Two strictly correlated electrons in a dome-shaped dot with a power-law core

In the continuous plane, two electrons have a density ρ that is the sum of a part ∝ (1 + r²/4)⁻⁴, holding 1, and a part ∝ (1 − r²/16)^(3/2) for r < 4, holding 1. Pairs at distance d repel with w = 1/d. V is the least mean repulsion of any plan, a joint distribution of the two positions with density ρ.

Bounds on the repulsion are rounded outwards (lower ones down, upper ones up). Gaps come from the printed numbers.

The distance is at most r₁ + r₂, with equality on opposite sides of the centre. Its mean is therefore at most ∫rρ ≈ 1·1.178 + 1·1.963 = 3.141, and as w is falling and convex, V ≥ w(∫rρ) ≥ 0.318. Placing the second electron at −r₁ gives V ≤ ∫ρ/(4r) ≤ 0.553. Convexity also makes it best to match small radii with large ones, since swapping partners brings two distances closer together whenever one pair has both larger radii. With N(r) the mean number within r, the optimal plan has N(r₁) = t and N(r₂) = 2 − t, for t uniform in (0, 1). The two radii meet at r = 1.43.

To bound its energy, cut t into K equal slices. Since w is convex, a pair's mean repulsion in a slice is at least w at its mean distance (Jensen), and at most the chord of w there, drawn across all distances that the positions' ranges allow (w at the least, if they are unbounded). For K = 5, with the chords from unrounded radii:
t | inner radius | outer radius | mean distance | repulsion ≥ | ≤
0 to 0.2 | 0 to 0.493 | 2.87 to ∞ | 0.322 + 3.30 | 0.2760 | 0.3489
0.2 to 0.4 | 0.493 to 0.737 | 2.39 to 2.87 | 0.6187 + 2.617 | 0.3090 | 0.3129
0.4 to 0.6 | 0.737 to 0.959 | 2.02 to 2.39 | 0.8482 + 2.201 | 0.3279 | 0.3311
0.6 to 0.8 | 0.959 to 1.19 | 1.70 to 2.02 | 1.0711 + 1.8588 | 0.3413 | 0.3443
0.8 to 1 | 1.19 to 1.43 | 1.43 to 1.70 | 1.306 + 1.565 | 0.3483 | 0.3513

Averaging over the slices, with the last upper bound standing for V in gap/V:
K | V ≥ | V ≤ | gap/V | time
1 | 0.318 | 0.700 | 119% | <0.01 s
2 | 0.319 | 0.408 | 28% | <0.01 s
5 | 0.32050 | 0.33770 | 5.4% | 0.01 s
20 | 0.32079 | 0.32303 | 0.70% | 0.04 s
100 | 0.32092 | 0.32145 | 0.17% | 0.2 s
500 | 0.320985 | 0.321061 | 0.024% | 1 s

The dual certificate is the Kantorovich potential u, with u′(r) = w′(r + f), where f is the partner's radius, and u(∞) = 0. Then u(r₁) + u(r₂) − w(d) is greatest on the plan, where it equals 0.624, so V = ∫ρu − 0.624. Uncertified values:
r | N(r) | f | w(r + f) | u(r) | u(f)
0.11 | 0.011 | 3.854 | 0.252 | 0.620 | 0.256
0.24 | 0.051 | 3.44 | 0.272 | 0.611 | 0.285
0.42 | 0.149 | 3.023 | 0.290 | 0.596 | 0.318
0.62 | 0.300 | 2.612 | 0.309 | 0.578 | 0.355
0.79 | 0.447 | 2.30 | 0.324 | 0.561 | 0.386
0.96 | 0.601 | 2.02 | 0.336 | 0.543 | 0.417
1.1 | 0.726 | 1.816 | 0.343 | 0.527 | 0.440
1.3 | 0.896 | 1.569 | 0.349 | 0.503 | 0.470
1.5 | 1.053 | 1.363 | 0.349 | 0.478 | 0.495
1.9 | 1.327 | 1.04 | 0.340 | 0.430 | 0.534
2.4 | 1.603 | 0.733 | 0.319 | 0.376 | 0.567
3 | 1.844 | 0.430 | 0.292 | 0.320 | 0.595